Nucleation of superconductivity in a film in a stepped magnetic field

The linearized Ginzburg–Landau operator H = −∂²/∂x² + (−i∂/∂y − A(x))² + V(x) acts in the continuum strip, with ∂ψ/∂x = 0 at x = 0 and ψ = 0 at x = 3. The field B = A′ is 1 for 0 < x < 1 and 2 for 1 < x < 3, and A(0) = 0. V is 0.5 for 1 < x < 3, and otherwise 0. Enclose E, the bottom of the spectrum.

Bounds are rounded outwards (lower ones down, upper ones up), and the least values of G and the parabolas' minima are rounded down. Gaps come from the printed numbers.

Here A = x and 2x − 1 in turn. For ψ = e^(iky)f(x), the potential for f is (A − k)² + V, with lowest level E(k).

From above, take f = 8 − 2x − x² on 0 < x < 2, and 0 elsewhere.
x | ∫f² | ∫f′² | ∫Af² | ∫A²f²
0 to 1 | 226/5 | 28/3 | 193/10 | 411/35
1 to 2 | 46/5 | 76/3 | 211/15 | 804/35
The best k is ⟨A⟩ ≈ 0.61336, with energy 0.6373 + 0.6381 − 0.3762 + 0.0846 (the last from V), so E ≤ 0.984.

At k = 0.6, for any continuous F, expanding ∫(f′ + Ff)² ≥ 0 bounds E(k) by the least of G = F′ − F² + (A − 0.6)² + V.
x | F | G | least
0 to 0.25 | 0.6x | 0.96 − 1.2x + 0.64x² | 0.700
0.25 to 0.5 | −0.06 + 0.84x | 1.1964 − 1.0992x + 0.2944x² | 0.720
0.5 to 0.75 | −0.18 + 1.08x | 1.4076 − 0.8112x − 0.1664x² | 0.705
0.75 to 1 | −0.6 + 1.64x | 1.64 + 0.768x − 1.6896x² | 0.718
1 to 1.25 | −0.16 + 1.2x | 4.2344 − 6.016x + 2.56x² | 0.700
1.25 to 1.5 | −0.16 + 1.2x | 4.2344 − 6.016x + 2.56x² | 0.714
1.5 to 1.75 | 0.2 + 0.96x | 3.98 − 6.784x + 3.0784x² | 0.730
1.75 to 2 | 1.6 + 0.16x | 0.66 − 6.912x + 3.9744x² | 0.735
2 to 2.25 | 5.6 − 1.84x | −30.14 + 14.208x + 0.6144x² | 0.733
2.25 to 2.5 | 15.05 − 6.04x | −229.4825 + 175.404x − 32.4816x² | 0.738
2.5 to 2.75 | 23.25 − 9.32x | −546.8225 + 426.98x − 82.8624x² | 0.725
2.75 to 3 | 12.25 − 5.32x | −152.3225 + 123.94x − 24.3024x² | 0.775
The boundary term has the right sign, as F(0) = 0 ≥ 0, so E(0.6) ≥ 0.700, against an uncertified estimate of 0.868.

A ranges from 0 to 5, and beyond those k the potential only rises. In between, E(k) − k² is a minimum of functions linear in k, so it's concave and lies above its chords. Fine step potentials bound E(k) at each node:
k | E(k) ≥ | parabola below E back to the last node (rounded) | its minimum
0 | 1.176 | – | –
0.6 | 0.868 | k² − 1.1133k + 1.1760 | 0.866 at 0.56
0.8 | 0.895 | k² − 1.2650k + 1.2670 | 0.866 at 0.63
2 | 1.955 | k² − 1.9167k + 1.7883 | 0.869 at 0.96
5 | 6.497 | k² − 5.4860k + 8.9270 | 1.402 at 2.74
The weakest stretch, 0 to 0.6, gives E ≥ 0.866.

Finite elements at k = 0.612 give E ≤ 0.868415. Adding nodes where the bound is weakest, with each E(k) bounded to five places:
nodes | weakest k | lower | gap/max abs(B) | seconds
2 | 1.97 | −2.7 | 1.8 | 0.07
4 | 0.58 | 0.845 | 0.012 | 0.1
7 | 0.61 | 0.86826 | 7.8e-5 | 0.2
8 | 0.61 | 0.868325 | 4.5e-5 | 0.2
With 8 nodes, the parabolas stay above the unrounded upper bound outside [0.6, 0.64], so any minimizing k lies there.

At k = 0.612, ⟨x⟩ ≈ 0.57, ⟨(A − k)²⟩ ≈ 0.264 and E″ ≈ 1.6, and the regions hold 0.8446 and 0.1554 of the state (uncertified). The commutator bound H ≥ B + V ≥ 1 is false here, as it omits a boundary term.